Building Bazley's bound for ¹Σ⁺, ³Σ⁺ and ³Π in LiHe₂H⁶⁺ (line with spacings R, 2R and R, R = 1.25 bohr)

Two electrons move in the continuum around fixed nuclei: He(1), Li, H and He(2) lie on a line in that order, with spacings R, 2R and R, where R = 1.25. In atomic units Ĥ = h₁ + h₂ + 1/r₁₂, with h = −∇²/2 − 2/r_He(1) − 3/r_Li − 1/r_H − 2/r_He(2). Energies omit the nuclear repulsion, 2/1.25 + 6/1.25 + 3/2.5 + 2/3.75 + 6/3.75 + 4/5 ≈ 10.533. The point group is C∞v, of whose rotations about the z axis only multiples of 45° are used to sort the states. In each of the sectors ¹Σ⁺ (totally symmetric), ³Σ⁺ and ³Π (transforming like x), the levels are E₀ ≤ E₁ ≤ …, with each multiplet counted once. Which configurations carry the lower bound on E₀?

Bounds are rounded outwards (lower ones down, upper ones up). Gaps and percentages come from the printed numbers.

The states of h below −1.79 are counted by the eigenvalues above 1 of its Birman–Schwinger kernel. Expanding that in 1540 Sturmians, with a bound on the rest, shows that eigenvalue number 19 is at most 0.988, so there are only 18: 8×σ + 4×π + δ. Gaussian orbitals |i⟩ approximate those, and 4×σ + π more, marked °, allow for correlation. Bounds on their residuals prove h ≥ Σ eᵢ|i⟩⟨i| − 1.79(1 − P), where P projects on all 24. These are the main ones used below, with their radius about the centre of charge, their mean inverse distance from each kind of centre (which shows where they sit) and their e:

orbital | √⟨r²⟩ | ⟨1/r_He(1)⟩ | ⟨1/r_Li⟩ | ⟨1/r_H⟩ | ⟨1/r_He(2)⟩ | e
1σ | 1.19 | 0.89 | 2.92 | 0.39 | 0.26 | −7.093
2σ | 2.15 | 2.10 | 1.04 | 0.29 | 0.21 | −4.748
3σ | 2.62 | 0.22 | 0.30 | 1.04 | 1.79 | −4.131
4σ | 1.76 | 0.39 | 0.69 | 0.80 | 0.67 | −3.291
1π | 1.8 | 0.70 | 0.91 | 0.36 | 0.25 | −3.244
5σ | 2.2 | 0.47 | 0.65 | 0.73 | 0.56 | −2.680
2π | 2.3 | 0.39 | 0.45 | 0.57 | 0.45 | −2.428
6σ | 2.3 | 0.74 | 0.73 | 0.50 | 0.39 | −2.348
7σ | 3.3 | 0.66 | 0.49 | 0.37 | 0.27 | −2.112
3π | 2.8 | 0.47 | 0.48 | 0.44 | 0.43 | −2.097
1δ | 2.5 | 0.44 | 0.51 | 0.33 | 0.25 | −2.039
4π | 3.1 | 0.38 | 0.47 | 0.33 | 0.30 | −1.852
9σ° | 2.8 | 0.54 | 0.97 | 0.56 | 1.94 | −1.489
11σ° | 1.9 | 1.01 | 1.39 | 0.46 | 0.35 | −0.959
5π° | 2.2 | 0.65 | 1.31 | 0.35 | 0.25 | −0.762
12σ° | 2.6 | 0.55 | 1.42 | 0.85 | 1.17 | −0.529

Without repulsion a configuration has its bare energy, the sum of its e. A state with an electron outside P is only known to lie above −7.093 − 1.79 = −8.883, a ceiling on every bound from these orbitals. Bazley's projection restores part of the repulsion: by Cauchy–Schwarz, 1/r₁₂ is at least the operator that is (Q r₁₂ Q)⁻¹ on a set Q of configurations and 0 elsewhere, so that replacement lowers every level. A bound is set either by an eigenvalue of the matrix inside Q or by something left outside. Q starts from the lowest configuration. Each later step adds the lowest one outside if that holds the bound down, and otherwise the one that gains most at that step. The first few give a certificate: with their bare energies D on a diagonal and a rounded matrix M ≥ Q r₁₂ Q, completing squares in D + M⁻¹ − x leaves as many negative ones as there are eigenvalues below x. That is done with the exact M⁻¹ and shown rounded, without terms under 0.0005, and rounding M and x can leave it a little below the table's row for the same configurations. The conclusions use each table's last row, and not these short certificates.

¹Σ⁺ has 12·13/2 (σ⊗σ) + 5·6/2 (π⊗π) + 1·2/2 (δ⊗δ) = 94 configurations. From above, 256 correlated Gaussians give −12.5261, which leaves 1.6599 to recover from bare (1σ)².

added to Q | its bare energy | bound set by | E₀ ≥ | recovered
(1σ)² | −7.093 − 7.093 = −14.186 | Q's matrix | −12.862 | 79.8%
1σ 2σ | −7.093 − 4.748 = −11.841 | Q's matrix | −12.838 | 81.2%
1σ 4σ | −7.093 − 3.291 = −10.384 | Q's matrix | −12.822 | 82.2%
1σ 5σ | −7.093 − 2.680 = −9.773 | Q's matrix | −12.802 | 83.4%
1σ 11σ° | −7.093 − 0.959 = −8.052 | Q's matrix | −12.792 | 84.0%
1σ 12σ° | −7.093 − 0.529 = −7.622 | Q's matrix | −12.783 | 84.5%
1σ 9σ° | −7.093 − 1.489 = −8.582 | Q's matrix | −12.770 | 85.3%
all 94 |  | Q's matrix | −12.671 | 91.3%

For the first three, with x = −12.824:

rows of M | rows of M⁻¹, to four decimals | diagonal of D + M⁻¹ − x
0.756  −0.173  −0.154 | 1.3864  0.1935  0.0953 | 0.0244
−0.173  1.226  0.028 | 0.1935  0.8429  0.0028 | 1.8259
−0.154  0.028  2.183 | 0.0953  0.0028  0.4648 | 2.9048

The quadratic form is about 2.905(v₃ + 0.033v₁ + 0.001v₂)² + 1.826(v₂ + 0.106v₁)² + 0.0008v₁². Outside Q nothing is below 1σ 3σ at −11.224, so E₀ ≥ −12.824, against the table's −12.822.

³Σ⁺ has 12·11/2 (σ⊗σ) + 5·4/2 (π⊗π) = 76 configurations. From above, 256 correlated Gaussians give −11.0464, which leaves 0.7946 to recover from bare 1σ 2σ.

added to Q | its bare energy | bound set by | E₀ ≥ | recovered
1σ 2σ | −7.093 − 4.748 = −11.841 | 1σ 3σ | −11.224 | 77.6%
1σ 3σ | −7.093 − 4.131 = −11.224 | Q's matrix | −11.133 | 89.1%
1σ 7σ | −7.093 − 2.112 = −9.205 | Q's matrix | −11.126 | 90.0%
2σ 11σ° | −4.748 − 0.959 = −5.707 | Q's matrix | −11.120 | 90.7%
2σ 6σ | −4.748 − 2.348 = −7.096 | Q's matrix | −11.113 | 91.6%
2σ 4σ | −4.748 − 3.291 = −8.039 | Q's matrix | −11.106 | 92.5%
1σ 6σ | −7.093 − 2.348 = −9.441 | Q's matrix | −11.102 | 93.0%
all 76 |  | Q's matrix | −11.087 | 94.9%

For the first three, with x = −11.127:

rows of M | rows of M⁻¹, to four decimals | diagonal of D + M⁻¹ − x
1.412  −0.037  −0.212 | 0.7168  0.0057  0.0565 | 0.0028
−0.037  3.569  0.107 | 0.0057  0.2806  −0.0107 | 0.1836
−0.212  0.107  2.680 | 0.0565  −0.0107  0.3780 | 2.3000

The quadratic form is about 2.300(v₃ + 0.025v₁ − 0.005v₂)² + 0.184(v₂ + 0.033v₁)² + 0.0013v₁². Outside Q nothing is below 1σ 4σ at −10.384, so E₀ ≥ −11.127, against the table's −11.126.

³Π has 12·5 (σ⊗π) + 5·1 (π⊗δ) = 65 configurations. From above, 256 correlated Gaussians give −9.5795, which leaves 0.7575 to recover from bare 1σ 1π.

added to Q | its bare energy | bound set by | E₀ ≥ | recovered
1σ 1π | −7.093 − 3.244 = −10.337 | Q's matrix | −9.665 | 88.7%
1σ 4π | −7.093 − 1.852 = −8.945 | Q's matrix | −9.652 | 90.4%
1σ 5π° | −7.093 − 0.762 = −7.855 | Q's matrix | −9.639 | 92.1%
1σ 3π | −7.093 − 2.097 = −9.190 | Q's matrix | −9.634 | 92.8%
1π 5σ | −3.244 − 2.680 = −5.924 | Q's matrix | −9.631 | 93.2%
4σ 1π | −3.291 − 3.244 = −6.535 | Q's matrix | −9.627 | 93.7%
1π 1δ | −3.244 − 2.039 = −5.283 | Q's matrix | −9.626 | 93.9%
all 65 |  | Q's matrix | −9.607 | 96.4%

For the first three, with x = −9.64:

rows of M | rows of M⁻¹, to four decimals | diagonal of D + M⁻¹ − x
1.488  −0.352  −0.186 | 0.7156  0.1165  0.1276 | 0.0186
−0.352  2.951  −0.721 | 0.1165  0.3970  0.1809 | 1.0920
−0.186  −0.721  1.702 | 0.1276  0.1809  0.6781 | 2.4631

The quadratic form is about 2.463(v₃ + 0.052v₁ + 0.073v₂)² + 1.079(v₂ + 0.099v₁)² + 0.0013v₁². Outside Q nothing is below 1σ 2π at −9.521, so E₀ ≥ −9.64, against the table's −9.639.

Taking out of the full Q every configuration with an orbital of one symmetry lowers the bounds by:

orbitals | ¹Σ⁺ | ³Σ⁺ | ³Π
σ | 1.515 (to bare (1σ)²) | 0.754 (to bare 1σ 2σ) | 0.730 (to bare 1σ 1π)
π | 0.032 | 0.002 | 0.730 (to bare 1σ 1π)
δ | under 0.001 | unused | 0.003

The full bounds took 38 s. In the vector that attains each (uncertified), the slack comes from the projected repulsion and from replacing h by e. Those two parts reach from the unrounded bound up to that vector's own true energy, and so need not add up to the gap to the Gaussians' upper bound. That gap is also given relative to the ionization energy (the ion's ground energy, from a separate trial function, less this level's upper bound: −7.085 + 12.526 = 5.441 for ¹Σ⁺, −7.085 + 11.046 = 3.961 for ³Σ⁺, −7.085 + 9.579 = 2.494 for ³Π).

sector | leading weights | true − projected repulsion | ⟨h₁ + h₂⟩ − bare | gap
¹Σ⁺ | (1σ)² 0.972, 1σ 2σ 0.017, 1σ 4σ 0.0039 | 1.5714 − 1.4227 = 0.1487 | 0.0188 | 0.1449 (2.7%)
³Σ⁺ | 1σ 2σ 0.993, 1σ 3σ 0.0030, 1σ 6σ 0.00094 | 0.7724 − 0.7414 = 0.0310 | 0.0141 | 0.0406 (1.0%)
³Π | 1σ 1π 0.972, 1σ 4π 0.012, 1σ 2π 0.0066 | 0.7110 − 0.6910 = 0.0200 | 0.0121 | 0.0275 (1.1%)